A wire network of eight cells at flux 1/6 per square

· · · 1 ·
· 2 3 1 4
· 2 5 6 6
7 2 8 8 ·

Equal digits mark the unit squares of one cell, and thin wires follow the cells' outlines. With f = 1/6 flux quanta per square, bound the lowest eigenvalue λ of (−i d/ds − a)², where a is the vector potential along a wire and junctions are Kirchhoff. In a superconductor, λ sets the Little–Parks shift of Tc.

Bounds are rounded outwards (lower ones down, upper ones up). Percentages come from the printed bounds.

From the picture's lower left corner, the junctions are at A(2, 3), B(3, 3), C(4, 3), D(2, 2), E(3, 2), F(4, 2), G(5, 2), H(1, 1), I(2, 1), J(3, 1), K(4, 1), L(1, 0), M(2, 0). A ring of length P whose flux is δ from an integer costs at least (2πδ/P)². Share out each wire's kinetic energy among rings:

cells enclosed | wires | P | flux | level | share | share×level ≥
2 | AD AH DI HL IM LM | 8 | 1/2 | π²/64 | 1/3 | 0.0514
7 | HL HL′ | 4 | 1/6 | π²/144 | 2/3 | 0.0456
8 | IJ IM JK KM | 6 | 1/3 | π²/81 | 1/6 | 0.0203
1, 3 | AB AD BC CF DE EF | 8 | 1/2 | π²/64 | 1/6 | 0.0257
1, 4 | BC BE CG EF FG | 8 | 1/2 | π²/64 | 1/6 | 0.0257
1, 6 | BC BE CF EJ FG GK JK | 10 | 2/3 | π²/225 | 1/6 | 0.0073
3, 5 | AB AD BE DI EJ IJ | 6 | 1/3 | π²/81 | 1/6 | 0.0203
4, 6 | CF CG EF EJ GK JK | 8 | 1/2 | π²/64 | 1/6 | 0.0257
5, 6 | DE DI EF FG GK IJ JK | 8 | 1/2 | π²/64 | 1/6 | 0.0257
5, 8 | DE DI EJ IM JK KM | 8 | 1/2 | π²/64 | 1/6 | 0.0257
2, 5, 6, 7, 8 | AD AH DE EF FG GK HL′ KM LM | 16 | 3/2 | π²/256 | 1/6 | 0.0064
1, 3, 4, 5, 6, 8 | AB AD BC CG DI GK IM KM | 14 | 3/2 | π²/196 | 1/6 | 0.0083
2, 3, 4, 5, 6, 7 | AB AH BE CF CG EF GK HL′ IJ IM JK LM | 18 | 3/2 | π²/324 | 1/6 | 0.0050

No wire's shares may exceed 1 in all, and each wire collects share×level from every ring through it. The phase θ is for later.

wire | cells beside it | ℓ | θ = 2πf∫x dy | share used | cost per probability
AB | 3 | 1 | 0 | 2/3 | 0.0257 + 0.0203 + 0.0083 + 0.0050 = 0.0593
AD | 2, 3 | 1 | −2π/3 | 1 | 0.0514 + 0.0257 + 0.0203 + 0.0064 + 0.0083 = 0.1121
AH | 2 | 3 | −2π/3 | 2/3 | 0.0514 + 0.0064 + 0.0050 = 0.0628
BC | 1 | 3 | −π/3 | 2/3 | 0.0257 + 0.0257 + 0.0073 + 0.0083 = 0.0670
BE | 1, 3 | 1 | −π | 2/3 | 0.0257 + 0.0073 + 0.0203 + 0.0050 = 0.0583
CF | 1, 4 | 1 | −4π/3 | 2/3 | 0.0257 + 0.0073 + 0.0257 + 0.0050 = 0.0637
CG | 4 | 2 | −5π/3 | 2/3 | 0.0257 + 0.0257 + 0.0083 + 0.0050 = 0.0647
DE | 3, 5 | 1 | 0 | 2/3 | 0.0257 + 0.0257 + 0.0257 + 0.0064 = 0.0835
DI | 2, 5 | 1 | −2π/3 | 1 | 0.0514 + 0.0203 + 0.0257 + 0.0257 + 0.0083 = 0.1314
EF | 1, 6 | 1 | 0 | 1 | 0.0257 + 0.0257 + 0.0257 + 0.0257 + 0.0064 + 0.0050 = 0.1142
EJ | 5, 6 | 1 | −π | 2/3 | 0.0073 + 0.0203 + 0.0257 + 0.0257 = 0.0790
FG | 4, 6 | 1 | 0 | 2/3 | 0.0257 + 0.0073 + 0.0257 + 0.0064 = 0.0651
GK | 6 | 2 | −5π/3 | 1 | 0.0073 + 0.0257 + 0.0257 + 0.0064 + 0.0083 + 0.0050 = 0.0784
HL | 2, 7 | 1 | −π/3 | 1 | 0.0514 + 0.0456 = 0.0970
HL′ | 7 | 3 | 0 | 1 | 0.0456 + 0.0064 + 0.0050 = 0.0570
IJ | 5, 8 | 1 | 0 | 2/3 | 0.0203 + 0.0203 + 0.0257 + 0.0050 = 0.0713
IM | 2, 8 | 1 | −2π/3 | 1 | 0.0514 + 0.0203 + 0.0257 + 0.0083 + 0.0050 = 0.1107
JK | 6, 8 | 1 | 0 | 1 | 0.0203 + 0.0073 + 0.0257 + 0.0257 + 0.0257 + 0.0050 = 0.1097
KM | 8 | 3 | −4π/3 | 2/3 | 0.0203 + 0.0257 + 0.0064 + 0.0083 = 0.0607
LM | 2 | 1 | 0 | 2/3 | 0.0514 + 0.0064 + 0.0050 = 0.0628

The cheapest wire bounds the whole, so λ ≥ 0.0570, set by HL′. From above, London's trial state has constant modulus. If its phase winds (0, 1, 0, 0, 0, 1, 0, 0) times around the cells, its loop currents 2πj obey Kirchhoff's equations, with lengths as resistances and winding − flux as the source:

6j₁ − j₃ − j₄ − j₆ = −1/3
8j₂ − j₃ − j₅ − j₇ − j₈ = 1 − 1/2
−j₁ − j₂ + 4j₃ − j₅ = −1/6
−j₁ + 4j₄ − j₆ = −1/6
−j₂ − j₃ + 4j₅ − j₆ − j₈ = −1/6
−j₁ − j₄ − j₅ + 6j₆ − j₈ = 1 − 1/3
−j₂ + 4j₇ = −1/6
−j₂ − j₅ − j₆ + 6j₈ = −1/3

Thus j ≈ (−0.05632, 0.04277, −0.05341, −0.03483, −0.03342, 0.08368, −0.03097, −0.04005), and Σj×(right side) ≈ 0.1347. Times 4π², over the total length 30, this gives λ ≤ 0.1773. The windings (1, 1, 0, 0, 0, 0, 0, 0) give the next-lowest value, 0.2040.

Solving on each wire gives an exact count. The levels below k² number Σ⌊kℓ/π⌋ plus the negative pivots of the Hermitian matrix with diagonal Σ cot kℓ and off-diagonals −Σexp(iθ)/sin kℓ.

Here every kℓ is below π, so only the pivots count.

k | pivots, A to M | count
0.3594 | 5.86, 4.48, 4.05, 6.15, 6.82, 5.06, 2.09, 3.27, 6.16, 4.77, 2.00, 1.87, 0.0017 | 0
0.3595 | 5.86, 4.48, 4.05, 6.15, 6.82, 5.06, 2.09, 3.27, 6.16, 4.77, 2.00, 1.87, −0.0028 | 1

The count gives 0.129168 ≤ λ ≤ 0.129241. The rings reach 44% of that upper bound, and London's exceeds it by 37%.

The three methods at this and other fields:

flux f | rings' bound, best shares | λ | London's bound | windings
1/12 | 0.0428 | 0.0879 to 0.0880 | 0.0936 | (0, 0, 0, 0, 0, 0, 0, 0)
1/6 | 0.0605 | 0.129168 to 0.129241 | 0.178 | (0, 1, 0, 0, 0, 1, 0, 0)
1/4 | 0.0685 | 0.155 to 0.156 | 0.227 | (1, 1, 0, 0, 0, 0, 0, 1)
1/3 | 0.0403 | 0.175 to 0.176 | 0.209 | (1, 1, 0, 0, 0, 1, 0, 1)
5/12 | 0.0547 | 0.182 to 0.183 | 0.277 | (1, 1, 1, 0, 0, 1, 0, 1)
1/2 | 0.0897 | 0.192 to 0.193 | 0.336 | (1, 2, 1, 0, 0, 1, 0, 1)